Ground-state bootstrap of three planar rotors with gear-like coupling

The angles φⱼ have period 2π, and nⱼ = −i ∂/∂φⱼ has no cut-off. H = n₁² + n₂² + 2n₃² + V, with
  V = −4 cos φ₁ − 4 cos φ₂ − 4 cos φ₃ − cos(2φ₁ + φ₂) − cos(2φ₂ + φ₃).
Bound the ground energy E₀ on both sides.

Bounds, including derived ones, are rounded outwards (lower ones down, upper ones up). Gaps and growth factors come from the printed numbers.

The ground state is invariant under (φ₁, φ₂, φ₃) → (−φ₁, −φ₂, −φ₃). For an angle θ, write i[H, θ] = 2κm with [θ, m] = i, and V′ = i[m, V]. The stationarity of m sin tθ is the recursion 2κt⟨m cos tθ m⟩ = ⟨V′ sin tθ⟩ − ½κt³⟨cos tθ⟩. For instance, at t = 1:
  θ = 2φ₁ + φ₂: κ = 5, m = 0.4n₁ + 0.2n₂, V′ = 1.6 sin φ₁ + 0.8 sin φ₂ + sin(2φ₁ + φ₂) + 0.4 sin(2φ₂ + φ₃)
    ⟨m cos θ m⟩ = 0.05 + 0.04⟨cos 2φ₁⟩ + 0.08⟨cos(φ₁ + φ₂)⟩ − 0.25⟨cos(2φ₁ + φ₂)⟩ − 0.08⟨cos(3φ₁ + φ₂)⟩ − 0.04⟨cos(2φ₁ + 2φ₂)⟩ + 0.02⟨cos(2φ₁ − φ₂ − φ₃)⟩ − 0.05⟨cos(4φ₁ + 2φ₂)⟩ − 0.02⟨cos(2φ₁ + 3φ₂ + φ₃)⟩
  θ = φ₁: κ = 1, m = n₁, V′ = 4 sin φ₁ + 2 sin(2φ₁ + φ₂)
    ⟨m cos θ m⟩ = 1 − 0.25⟨cos φ₁⟩ − ⟨cos 2φ₁⟩ + 0.5⟨cos(φ₁ + φ₂)⟩ − 0.5⟨cos(3φ₁ + φ₂)⟩
  θ = 2φ₂ + φ₃: κ = 6, m = (n₂ + n₃)/3, V′ = (4 sin φ₂ + 4 sin φ₃ + sin(2φ₁ + φ₂) + 3 sin(2φ₂ + φ₃))/3
    ⟨m cos θ m⟩ = (3 + 4⟨cos 2φ₂⟩ + 4⟨cos(φ₂ + φ₃)⟩ − 18⟨cos(2φ₂ + φ₃)⟩ + ⟨cos(2φ₁ − φ₂ − φ₃)⟩ − 4⟨cos(3φ₂ + φ₃)⟩ − 4⟨cos(2φ₂ + 2φ₃)⟩ − ⟨cos(2φ₁ + 3φ₂ + φ₃)⟩ − 3⟨cos(4φ₂ + 2φ₃)⟩)/72

For a real periodic F, H is the local energy ε = (H exp F)/exp F plus a positive form in the operators ∂ⱼ − ∂ⱼF. Take
  F = 1.3 cos φ₁ + 1.4 cos φ₂ + 0.9 cos φ₃ + 0.1 cos(2φ₁ + φ₂) + 0.1 cos(2φ₂ + φ₃)
  ∂₁F = −1.3 sin φ₁ − 0.2 sin(2φ₁ + φ₂)
  ∂₂F = −1.4 sin φ₂ − 0.1 sin(2φ₁ + φ₂) − 0.2 sin(2φ₂ + φ₃)
  ∂₃F = −0.9 sin φ₃ − 0.1 sin(2φ₂ + φ₃)
  ε = −2.69 − 2.7 cos φ₁ − 2.6 cos φ₂ − 2.2 cos φ₃ + 0.705 cos 2φ₁ − 0.26 cos(φ₁ + φ₂) + 0.8 cos 2φ₂ − 0.28 cos(φ₂ + φ₃) + 0.81 cos 2φ₃ − 0.5 cos(2φ₁ + φ₂) − 0.4 cos(2φ₂ + φ₃) + 0.26 cos(3φ₁ + φ₂) + 0.14 cos(2φ₁ + 2φ₂) − 0.02 cos(2φ₁ − φ₂ − φ₃) + 0.28 cos(3φ₂ + φ₃) + 0.18 cos(2φ₂ + 2φ₃) + 0.025 cos(4φ₁ + 2φ₂) + 0.02 cos(2φ₁ + 3φ₂ + φ₃) + 0.03 cos(4φ₂ + 2φ₃)
A sum of squares proves ε ≥ −8.89, so E₀ ≥ −8.89.

At level L, an operator O combines products of up to L of V's exponentials, and of up to L − 1 with one nⱼ. Every state has ⟨O†O⟩ ≥ 0, and the ground state is stationary and has ⟨O†[H, O]⟩ ≥ 0 too. The least and greatest ⟨H⟩ that they allow bound E₀, by exactly checked semidefinite duals. The gap is from the lower bound to the best trial energy, relative to the zero-point energy, E₀ − min V ≈ 5.71.

L | operators | lower, from ⟨O†O⟩ alone | lower | upper | gap | seconds
1 | 14 | −8.71 | −8.64 | none | 0.062 | 0.1
2 | 86 | −8.311 | −8.2930 | −7.45 | 8.8×10⁻⁴ | 33

Trial states give E₀ ≤ −8.253 (a product state) and E₀ ≤ −8.2880 (all |nⱼ| ≤ 9). With constraints left out at level 2:

restriction | lower | distance from the best trial energy grows by
no new operator uses 2φ₁ + φ₂ | −8.2948 | ×1.4
no new operator uses 2φ₂ + φ₃ | −8.2956 | ×1.5
no new operator uses φ₂ | −8.300 | ×2.4

The constraints bound other means too. The last two columns are uncertified.

mean of | certified at level 2, with ⟨H⟩ ≤ the trial energy | an optimum of ⟨O†O⟩ ≥ 0 at level 1 | product state
cos(2φ₁ + φ₂) | [0.4923, 0.4947] | 0.52 | 0.47
cos(2φ₂ + φ₃) | [0.4532, 0.4585] | 0.48 | 0.42
cos φ₁ | [0.8527, 0.8559] | 0.86 | 0.86
cos φ₂ | [0.8550, 0.8580] | 0.85 | 0.86

O = −sin φ₁ + 0.9 sin φ₂ − 0.2 sin φ₃ + 0.1 sin(2φ₁ + φ₂) − 0.1 sin(2φ₂ + φ₃) has zero mean, ⟨O[H, O]⟩ ≤ 1.245 and ⟨O²⟩ ≥ 0.411, so E₁ − E₀ ≤ 3.030 (diagonalization gives 2.890). The harmonic approximation min V + ½Σω, with min V ≈ −14 and ω ≈ 3.33, 4.17, 5.05, gives −7.725, which is provably too high.